Where the heavier nuclei go in HeH₄⁵⁺ as a piece of the body-centred cubic lattice

Sites 1–5 are fixed at (0,1,0), (0,1,2), (1,0,1), (2,1,0) and (3,2,1), in units of 2.2/√3. Arrangement I has He on 1; II has He on 2; III has He on 3; IV has He on 4; V has He on 5. The other sites hold protons. An electron in ℝ³ has H = −½Δ − Σ Zᵢ/rᵢ in atomic units, Zᵢ being the 5 charges and rᵢ its distances to them. How do I, II, III, IV and V rank by the ground energy E, and by E + U with the nuclear repulsion U?

Bounds are rounded outwards (lower ones down, upper ones up). Differences and the percentage come from the printed bounds.

First, each one's point group, its repulsion, and the upper bound from an atomic orbital exp(−Zᵢrᵢ) on the best site:
I (C₁): U = 5/2.2 + 4/√(19.36/3) + 2/√(38.72/3) + 3/√(53.24/3) is in [5.11615, 5.11616]. Site 1 feels the potential 1/2.2 + 2/2.54 + 1/4.21 ≈ 1.48, and gives E ≤ −3.47.
II (C₁): U = 5/2.2 + 3/√(19.36/3) + 3/√(38.72/3) + 3/√(53.24/3) is in [5.00086, 5.00087]. Site 2 feels the potential 1/2.2 + 1/2.54 + 1/3.59 + 1/4.21 ≈ 1.36, and gives E ≤ −3.36.
III (C₁): U = 7/2.2 + 2/√(19.36/3) + 3/√(38.72/3) + 2/√(53.24/3) is in [5.27892, 5.27893]. Site 3 feels the potential 3/2.2 + 1/3.59 ≈ 1.64, and gives E ≤ −3.64.
IV (C₁): U = 6/2.2 + 3/√(19.36/3) + 3/√(38.72/3) + 2/√(53.24/3) is in [5.21802, 5.21803]. Site 4 feels the potential 2/2.2 + 1/2.54 + 1/3.59 ≈ 1.58, and gives E ≤ −3.58.
V (C₁): U = 5/2.2 + 2/√(19.36/3) + 3/√(38.72/3) + 4/√(53.24/3) is in [4.84459, 4.84460]. Site 5 feels the potential 1/2.2 + 1/3.59 + 2/4.21 ≈ 1.21, and gives E ≤ −3.20.

By Lieb's monotonicity theorem, E can't fall if none of the 10 distances shrinks. No matching of equal nuclei does that for any two of I, II, III, IV and V.

Write E = −k²/2. Relative to −½Δ + k²/2, each k/rᵢ has the eigenvalue 1/n on the nth shell of Sturmians (hydrogen orbitals with exponent k) about its site. Raising these to 1/(N+1) past shell N can only strengthen the attraction, and dropping them only weaken it, so finite matrices enclose E (Birman–Schwinger). The table has these enclosures, and how many of the 10 pairs they order.
N | I | II | III | IV | V | by E | by E+U | time
2 | [−5.56, −2.22] | [−5.56, −2.17] | [−5.56, −2.30] | [−5.56, −2.24] | [−5.56, −2.11] | 0 | 0 | 60 ms
4 | [−4.04, −2.96] | [−4.01, −2.80] | [−4.10, −3.13] | [−4.07, −3.04] | [−3.98, −2.59] | 0 | 0 | 0.1 s
6 | [−3.70, −3.26] | [−3.62, −3.12] | [−3.82, −3.46] | [−3.76, −3.39] | [−3.51, −2.91] | 0 | 0 | 0.4 s
9 | [−3.58, −3.42] | [−3.47, −3.30] | [−3.72, −3.60] | [−3.66, −3.53] | [−3.33, −3.11] | 6 | 0 | 6.5 s

N = 9 leaves open I/II, I/IV, II/V, III/IV in E, and I/II, I/III, I/IV, I/V, II/III, II/IV, II/V, III/IV, III/V, IV/V in E + U. The ground state is invariant under its point group, and the same shells give a floor ρ under the second invariant level. So an invariant Gaussian trial function with variance σ² has Temple's E ≥ ⟨H⟩ − σ²/(ρ − ⟨H⟩).
I: 565 functions (8.9 s) give E ≤ ⟨H⟩ ≤ −3.516106 and σ² ≤ 0.000138; with ρ = −2.64, E(I) ≥ −3.516106 − 0.000138/0.876106 ≥ −3.51627.
II: 565 functions (8.7 s) give E ≤ ⟨H⟩ ≤ −3.400153 and σ² ≤ 0.000113; with ρ = −2.66, E(II) ≥ −3.400153 − 0.000113/0.740153 ≥ −3.40031.
III: 565 functions (9.1 s) give E ≤ ⟨H⟩ ≤ −3.671263 and σ² ≤ 0.000149; with ρ = −2.55, E(III) ≥ −3.671263 − 0.000149/1.121263 ≥ −3.67140.
IV: 565 functions (9.1 s) give E ≤ ⟨H⟩ ≤ −3.604255 and σ² ≤ 0.000121; with ρ = −2.64, E(IV) ≥ −3.604255 − 0.000121/0.964255 ≥ −3.60439.
V: 565 functions (8.7 s) give E ≤ ⟨H⟩ ≤ −3.235776 and σ² ≤ 0.000105; with ρ = −2.64, E(V) ≥ −3.235776 − 0.000105/0.595776 ≥ −3.23596.

With the best bounds above, the differences in E are IV − III in [0.06687, 0.06715], I − IV in [0.08798, 0.08829], II − I in [0.11579, 0.11612] and V − II in [0.16419, 0.16454]. So III < IV < I < II < V. The widest enclosure is 0.042% of the least difference between III and V, 0.435303. The differences in E + U are II − I in [0.00049, 0.00084], III − II in [0.00680, 0.00712], V − III in [0.00096, 0.00131] and IV − V in [0.00480, 0.00515]. So I < II < III < V < IV. I beats II, I beats V, II beats V, III beats IV and III beats V in spite of more repulsion.